Bottom of the lowest band, from local energies, in a simple cubic lattice with space group P4̄3m

A particle in the infinite continuum has H = −∇² + V, where

V = −0.8 C₁ − 0.6 C₂
C₁ = sin x sin y sin z
C₂ = sin 2x sin y sin z + cyclic

Lengths are in units of a/2π and energies of (2πħ/a)²/2m, for a cube of side a. Reciprocal vectors G = (h, j, l) have integer entries, and |G|² = h² + j² + l². Bound the least energy E₀, which is measured from V's mean. “+ cyclic” adds the two images, under x → y → z → x, of all the terms before it in its sum.

Bounds are rounded outwards (lower ones down, upper ones up). Percentages come from the printed numbers.

Term by term V ≥ −(0.8×1 + 0.6×3) = −2.6, and subdividing the cell proves V ≥ v = −1.73. To improve on E₀ ≥ −1.73, write H = (∇ + ∇S)†·(∇ + ∇S) + ε, with S real and periodic. Here ε = V + ∇²S − |∇S|² is the local energy of exp(−S). The first term is nonnegative and annihilates exp(−S), so min ε ≤ E₀ ≤ max ε (Barta).

Build S from C₁ and C₂. Each symmetrized wave C below has −∇²C = tC, so its coefficient in ∇Cᵢ·∇Cⱼ is that in CᵢCⱼ times (tᵢ + tⱼ − t)/2.

wave | t | size at most
C₁ | 3 | 1
C₂ | 6 | 3
C₃ = cos x + cos y + cos z | 1 | 3
C₄ = cos(x + y) + cos(x − y) + cyclic | 2 | 6
C₅ = cos 2x + cos 2y + cos 2z | 4 | 3
C₆ = cos 2x cos y + cos 2x cos z + cyclic | 5 | 6
C₇ = cos 2x cos y cos z + cyclic | 6 | 3
C₈ = cos(2x + 2y) + cos(2x − 2y) + cyclic | 8 | 6
C₉ = cos 3x + cos 3y + cos 3z | 9 | 3
C₁₀ = cos 2x cos 2y cos z + cyclic | 9 | 3
C₁₁ = cos 3x cos y + cos 3x cos z + cyclic | 10 | 6
C₁₂ = cos 2x cos 2y cos 2z | 12 | 1
C₁₃ = cos 3x cos 2y + cos 3x cos 2z + cyclic | 13 | 6
C₁₄ = cos 3x cos 2y cos z + cos 3x cos y cos 2z + cyclic | 14 | 6
C₁₅ = cos 4x + cos 4y + cos 4z | 16 | 3
C₁₆ = cos 3x cos 2y cos 2z + cyclic | 17 | 3
C₁₇ = cos(3x + 3y) + cos(3x − 3y) + cyclic | 18 | 6
C₁₈ = cos 4x cos 2y + cos 4x cos 2z + cyclic | 20 | 6
C₁₉ = cos 3x cos 3y cos 2z + cyclic | 22 | 3
C₂₀ = cos 4x cos 2y cos 2z + cyclic | 24 | 3

C₁² = 1/8 − (1/8) C₅ + (1/16) C₈ − (1/8) C₁₂, so |∇C₁|² = 3/8 − (1/8) C₅ − (1/16) C₈ + (3/8) C₁₂
C₁C₂ = (1/8) C₃ − (1/8) C₆ − (1/8) C₉ + (1/8) C₁₀ + (1/8) C₁₃ − (1/8) C₁₆, so ∇C₁·∇C₂ = (1/2) C₃ − (1/4) C₆ − (1/4) C₁₃ + (1/2) C₁₆
C₂² = 3/8 + (1/8) C₄ − (1/4) C₅ − (1/4) C₇ + (1/16) C₈ − (1/4) C₁₁ + (1/4) C₁₄ − (1/8) C₁₅ + (1/8) C₁₇ + (1/8) C₁₈ − (1/4) C₁₉ − (1/8) C₂₀, so |∇C₂|² = 9/4 + (5/8) C₄ − C₅ − (3/4) C₇ + (1/8) C₈ − (1/4) C₁₁ − (1/4) C₁₄ + (1/4) C₁₅ − (3/8) C₁₇ − (1/2) C₁₈ + (5/4) C₁₉ + (3/4) C₂₀

For S = s₁C₁ + s₂C₂, ε has mean −0.375 s₁² − 2.25 s₂², and its terms include C₁ times −0.8 − 3 s₁ and C₂ times −0.6 − 6 s₂.

The coefficients −4/15 and −0.1 would make ∇²S cancel V. Tuned for a term-by-term estimate, S = −0.26 C₁ − 0.1 C₂ gives
ε = −0.04785 − 0.02 C₁ − 0.026 C₃ − 0.00625 C₄ + 0.01845 C₅ + 0.013 C₆ + 0.0075 C₇ + 0.002975 C₈ + 0.0025 C₁₁ − 0.02535 C₁₂ + 0.013 C₁₃ + 0.0025 C₁₄ − 0.0025 C₁₅ − 0.026 C₁₆ + 0.00375 C₁₇ + 0.005 C₁₈ − 0.0125 C₁₉ − 0.0075 C₂₀.
The waves add up to at most 0.64055 in size, so E₀ ≥ −0.6884.

Tuned for the true minimum, S = −0.23 C₁ − 0.097 C₂ gives
ε = −0.04100775 − 0.11 C₁ − 0.018 C₂ − 0.02231 C₃ − 0.005880625 C₄ + 0.0160215 C₅ + 0.011155 C₆ + 0.00705675 C₇ + 0.002130125 C₈ + 0.00235225 C₁₁ − 0.0198375 C₁₂ + 0.011155 C₁₃ + 0.00235225 C₁₄ − 0.00235225 C₁₅ − 0.02231 C₁₆ + 0.003528375 C₁₇ + 0.0047045 C₁₈ − 0.01176125 C₁₉ − 0.00705675 C₂₀.
At (π/2, π/2, π/2), ε ≈ −0.2229, and subdivision proves −0.2537 ≤ ε ≤ 0.121 everywhere.

Since min ε is concave in S, it can be maximized numerically, and then proved by subdivision. The listed waves join S in order of their terms' sizes in the last ε above. The shortfall is measured from the upper end of −0.05144 ≤ E₀ ≤ −0.05143, which Ritz's method and a Schur complement give in 700 fully symmetric functions (the ground state is positive, so it has that symmetry).

waves in S | rounded coefficients of C₁, C₂ | E₀ ≥ | relative shortfall | time
C₁ and C₂ | −0.22, −0.097 | −0.2512 | 388% | 0.2 s
+ C₃, C₆ | −0.26, −0.092 | −0.1834 | 257% | 0.3 s
+ C₅, C₁₃, C₁₆ | −0.24, −0.097 | −0.1227 | 139% | 1.3 s
+ C₄, C₇, C₁₇, C₁₈, C₁₉ | −0.26, −0.098 | −0.0826 | 61% | 0.7 s
+ C₈, C₉, C₁₀, C₁₁, C₁₂, C₁₄, C₁₅, C₂₀ | −0.27, −0.098 | −0.0613 | 19% | 0.8 s

The dual of the first row minimizes the energy over densities subject only to the uncertainty relation ⟨−∇²⟩ ≥ (9/4) ⟨C₁⟩²/⟨3/8 − (1/8) C₅ − (1/16) C₈ + (3/8) C₁₂⟩ and those for other mixtures of C₁ and C₂. These means are uncertified:

mean of | relaxed density | ground state
C₁ | 0.25 | 0.07
C₂ | 0.43 | 0.08
−∇² | 0.21 | 0.056

Second-order perturbation theory gives −0.8²×(1/8)/3 − 0.6²×(3/8)/6 ≈ −0.04917, which is provably too high, by about 4.4% of |E₀|.